Glauber dynamics of the Blume–Capel model on the diamond chain

Every site of the diamond chain (each hub site has 4 slanted bonds; each side site has 2 slanted bonds and 1 vertical bond) has a spin +, 0 or −. A configuration's weight has a factor 4/3 per slanted bond that is ++ or −− (its inverse if +−), 1/6 per vertical bond that is ++ or −− (its inverse if +−) and 2 per nonzero spin. At rate 1 each site is redrawn given the rest. Bound the generator's least nonzero decay rate Δ, for all large periodic systems whose length is a multiple of 6 cells.

All bounds and ranges are rounded outwards (lower limits down, upper ones up). The percentage width comes from the printed bounds.

Dobrushin's bound. A one-site difference between two coupled copies heals at rate 1. It spreads to a neighbour no faster than its influence, the total variation by which it changes that neighbour's law. So Δ ≥ 1 − Σ influence. Throughout, outside neighbours are treated as independent, even if shared or adjacent, which only adds cases. A site's law, as one neighbour (the partner) changes, with one row for each value of its odds, up to symmetry:
other neighbours | odds +:0:− without the partner | odds if the partner is +, 0, − | influence (decimals rounded up)
hub site, slanted bond:
slanted +0− | 2:1:2 | 16:6:9, 2:1:2, 9:6:16 | 7/31
slanted ++− | 16:6:9 | 256:72:81, 16:6:9, 2:1:2 | 462/2045
slanted ++0 | 256:72:81 | 4096:864:729, 256:72:81, 16:6:9 | 0.2039
slanted +++ | 4096:864:729 | 65536:10368:6561, 4096:864:729, 256:72:81 | 0.1688
side site, slanted bond:
slanted 0, vertical 0 | 2:1:2 | 16:6:9, 2:1:2, 9:6:16 | 7/31
slanted 0, vertical + | 1:3:36 | 4:9:81, 1:3:36, 1:4:64 | 427/6486
slanted +, vertical − | 64:4:1 | 1024:48:9, 64:4:1, 36:3:1 | 511/10810
slanted +, vertical 0 | 16:6:9 | 256:72:81, 16:6:9, 2:1:2 | 462/2045
slanted +, vertical + | 4:9:81 | 64:108:729, 4:9:81, 1:3:36 | 819/9010
side site, vertical bond:
slanted +− | 2:1:2 | 1:3:36, 2:1:2, 36:3:1 | 7/8
slanted +0 | 16:6:9 | 4:9:81, 16:6:9, 64:4:1 | 2870/3243
slanted ++ | 256:72:81 | 64:108:729, 256:72:81, 1024:48:9 | 0.8763
With the largest influences rounded up, weighting hub and side sites 3:4 multiplies each term by the neighbour's weight over the site's, and 1 − max((16/3)·0.226, (3/2)·0.226 + 1·0.885) is about −0.22, so it fails.

Pairs. Minus the generator is a sum H of projectors hₓ = 1 − (conditional average over site x), which commute unless adjacent, so H² ≥ H + Σ{h,h′} over bonds. Also {h,h′} ≥ −c(th + h′/t) for any t > 0, with c the two sites' maximal correlation given the rest. The largest distinct values:
bond | their odds without each other | joint weights | c²
slanted | 16:6:9, 16:6:9 | [[512,144,162], [144,54,81], [162,81,162]] | 0.0455
slanted | 16:6:9, 2:1:2 | [[256,96,144], [72,36,72], [81,54,144]] | 0.0483
slanted | 16:6:9, 9:6:16 | [[256,128,256], [72,48,128], [81,72,256]] | 0.0460
slanted | 2:1:2, 2:1:2 | [[16,6,9], [6,3,6], [9,6,16]] | 49/961
vertical | 16:6:9, 16:6:9 | [[256,576,5184], [576,216,324], [5184,324,81]] | 0.756
vertical | 16:6:9, 2:1:2 | [[16,48,576], [36,18,36], [324,27,9]] | 0.757
vertical | 16:6:9, 9:6:16 | [[4,16,256], [9,6,16], [81,9,4]] | 0.742
vertical | 2:1:2, 2:1:2 | [[2,6,72], [6,3,6], [72,6,2]] | 49/64
So c ≤ 7/31 on slanted bonds and 7/8 on vertical bonds. Then weighting hub and side sites 3:4 multiplies each term by the neighbour's weight over the site's, and 1 − max((16/3)·7/31, (3/2)·7/31 + 1·7/8) is about −0.21, so it fails.

Clusters. A semidefinite program shares the products in H² among the bonds and the connected sets of k sites, so that each set's Σb{h,h′} + Σah is ≥ 0 for every boundary. Then Δ ≥ 1 − Σa, summed over the sets that contain a site.
k | shapes | boundary cases | Δ ≥ (each a constant) | Δ ≥ (each a depends on the neighbours) | unknowns in the latter | seconds
2 | 2 | 78 | fails (≈ −0.21) | fails (≈ −0.037) | 63 | 0.1
3 | 3 | 417 | 0.126 | 0.129 | 222 | 12
Without the positive products of non-neighbours, k = 3 gives 0.129.

Upper bound. Δ ≤ ⟨H²⟩/⟨H⟩ for any test function. Take Σεₓuₓ, with u = 1, 0, −1 on +, 0, − and ε having phases in multiples of π/3 whose differences have mean cosine 0 on slanted bonds and −1 on vertical bonds (averaging over the pattern's symmetric images gives every such bond that mean), of size 1:4 on hub and side sites. With dₓ = hₓuₓ, the ratio is 1 + 2Σ_bonds Re(ε*ε′)⟨dd′⟩/Σ_sites |ε|²⟨d²⟩. Each average lies between its extremes over all boundary conditions of a surrounding patch:
patch | ⟨d²⟩ hub | ⟨d²⟩ side | ⟨dd′⟩ slanted | ⟨dd′⟩ vertical | Δ ≤
6 sites (0.04 s) | 0.777 to 0.78 | 0.2307 to 0.2312 | −0.0504 to −0.0501 | 0.1956 to 0.1959 | 0.235
10 sites (0.08 s) | 0.77815 to 0.77818 | 0.230759 to 0.230762 | −0.050162 to −0.05016 | 0.195635 to 0.195637 | 0.234
12 sites (0.4 s) | 0.778172 to 0.778173 | 0.23076 to 0.230761 | −0.050162 to −0.050161 | 0.195635 to 0.195636 | 0.234
Per cell, the last is 1 + (−32·0.195635)/(0.778173 + 32·0.230761). So 0.129 ≤ Δ ≤ 0.234, a width of 45% of the upper bound.